Consistent marginals for a spin-(½, 3/2, ½) Heisenberg strip with three sites, one square and four hexagons per cell

Each cell n ∈ ℤ has spins aₙ, bₙ and cₙ of lengths ½, 3/2 and ½ (ħ = 1), and

H = Σₙ [aₙ·bₙ + aₙ·cₙ + cₙ·aₙ₊₂ + bₙ·bₙ₊₁ + cₙ·cₙ₊₁].

Bound the ground-state energy per cell, e, by requiring a cluster's density matrix to look translation invariant.

Gaps and percentages come from the printed, rounded numbers, unless stated otherwise.

On the consecutive sites b₁, c₁, a₂, b₂, c₂, a₃ (written b₁…a₃), sharing each term equally among its copies gives

K = a₂·b₂ + a₂·c₂ + c₁·a₃ + b₁·b₂ + c₁·c₂,

whose translates add up to H. The lowest sectors of K begin at −5.8723 for total spin 0 (6 multiplets), −5.504 for 1 (14) and −4.100 for 2 (15). So e ≥ −5.873 (bounds are verified and rounded outwards). Averaged over translations, the true state has the same reduced density matrix (marginal) on b₁c₁a₂ and b₂c₂a₃, and minimizing ⟨K⟩ under that condition raises the bound to −5.773. To see what matters, each row below requires one more operator to have the same mean on all its copies in the cluster. Each was picked for its gain and simplicity, from up to 13 tried at that step. Any last rows that gained almost nothing are left out.

operator | copies' means in the previous optimal density matrix | e ≥ | part of the full gain so far
bₙ·cₙ | 0.32, 0.59 | −5.773 | 100%

The multipliers of these conditions add terms that cancel between translates. Rounded, they give the certificate

K′ = a₂·b₂ + a₂·c₂ + c₁·a₃ + b₁·b₂ + c₁·c₂ − 0.75 b₁·c₁ + 0.75 b₂·c₂.

The lowest sectors of K′ begin at −5.775 for total spin 0, −5.705 for 1 and −4.742 for 2. So e ≥ −5.775. The last row's −5.773 uses the multipliers before rounding, in a separate certificate.

On b₁…b₃, equal shares give −5.1361, and equal marginals on b₁…b₂ and b₂…b₃ give −5.1029.

operator | copies' means in the previous optimal density matrix | e ≥ | part of the full gain so far | lost if only this row is dropped (from unrounded values)
aₙ·bₙ | −0.79, −0.94 | −5.1253 | 33% | 19%
bₙ·cₙ | 0.46, 0.54 | −5.1096 | 80% | 34%
{cₙ·bₙ, bₙ·aₙ₊₁} (anticommutator) | 0.765, 0.739 | −5.1078 | 85% | 11%
cₙ·bₙ₊₁ | −0.504, −0.543 | −5.10671 | 89% | 11%
cₙ·aₙ₊₁ | 0.216, 0.213 | −5.1047 | 95% | 7%
{cₙ·bₙ₊₁, bₙ₊₁·aₙ₊₁} (anticommutator) | 0.854, 0.802 | −5.1042 | 96% | 1%

Rounded, the multipliers of these conditions give

K″ = 0.65 a₂·b₂ + 0.35 a₃·b₃ + a₂·c₂ + c₁·a₃ + 0.5 b₁·b₂ + 0.5 b₂·b₃ + c₁·c₂ − 0.45 b₁·c₁ + 0.45 b₂·c₂ + 0.15 {c₁·b₁, b₁·a₂} − 0.15 {c₂·b₂, b₂·a₃} + 0.15 c₁·b₂ − 0.15 c₂·b₃ + 1.1 c₁·a₂ − 1.1 c₂·a₃.

The multiplier of {cₙ·bₙ₊₁, bₙ₊₁·aₙ₊₁} rounds to zero. The lowest sectors of K″ begin at −4.622 for total spin ½, −5.1049 for 3/2 and −5.070 for 5/2. So e ≥ −5.1049. The last row's −5.1042 uses the multipliers before rounding, and the full −5.1029 uses all the conditions, in separate certificates.

Matrix-product states of bond dimension χ give e ≤ −4.272 (χ = 2), −4.469 (χ = 4), −4.571 (χ = 8), −4.608 (χ = 16) and −4.621 (χ = 32). The best product state found has −3.750, so the correlation energy is about 0.871. The table's three lower bounds impose no condition, equal means for the terms of H, and equal marginals. The gap from the third to −4.621 is given relative to the correlation energy.

best cluster tried of each length | states | no condition | terms of H | marginals | gap | time
b₁…a₃ | 256 | −5.873 | −5.873 | −5.773 | 132% | 0.5 s
b₁…b₃ | 1024 | −5.1361 | −5.125 | −5.1029 | 55% | 0.2 s
b₁…c₃ | 2048 | −4.981 | −4.970 | −4.883 | 30% | 0.6 s
b₁…a₄ | 4096 | −4.906 | −4.896 | −4.818 | 23% | 2 s

Hence −4.818 ≤ e ≤ −4.621. The lower bound comes from the marginals on b₁…a₄, by a separate certificate that is not printed. On b₁…a₄, operators outside H close 28% of the gap left at −4.896.

uncertified mean | optimum on 6 spins | on 9 | trial state
aₙ·bₙ | −0.778 | −0.942 | −0.938
aₙ·cₙ | −0.517 | −0.339 | −0.324
cₙ·aₙ₊₂ | −0.517 | −0.349 | −0.323
bₙ·bₙ₊₁ | −3.538 | −2.819 | −2.687
cₙ·cₙ₊₁ | −0.422 | −0.368 | −0.349
bₙ·cₙ | 0.485 | 0.573 | 0.598

The optimum has entropy under 0.01 bits on b₁…a₃ but 3.30 on b₁c₁a₂, a drop that no translation-invariant state can have. On b₁…a₄ the drop is 0.48 bits.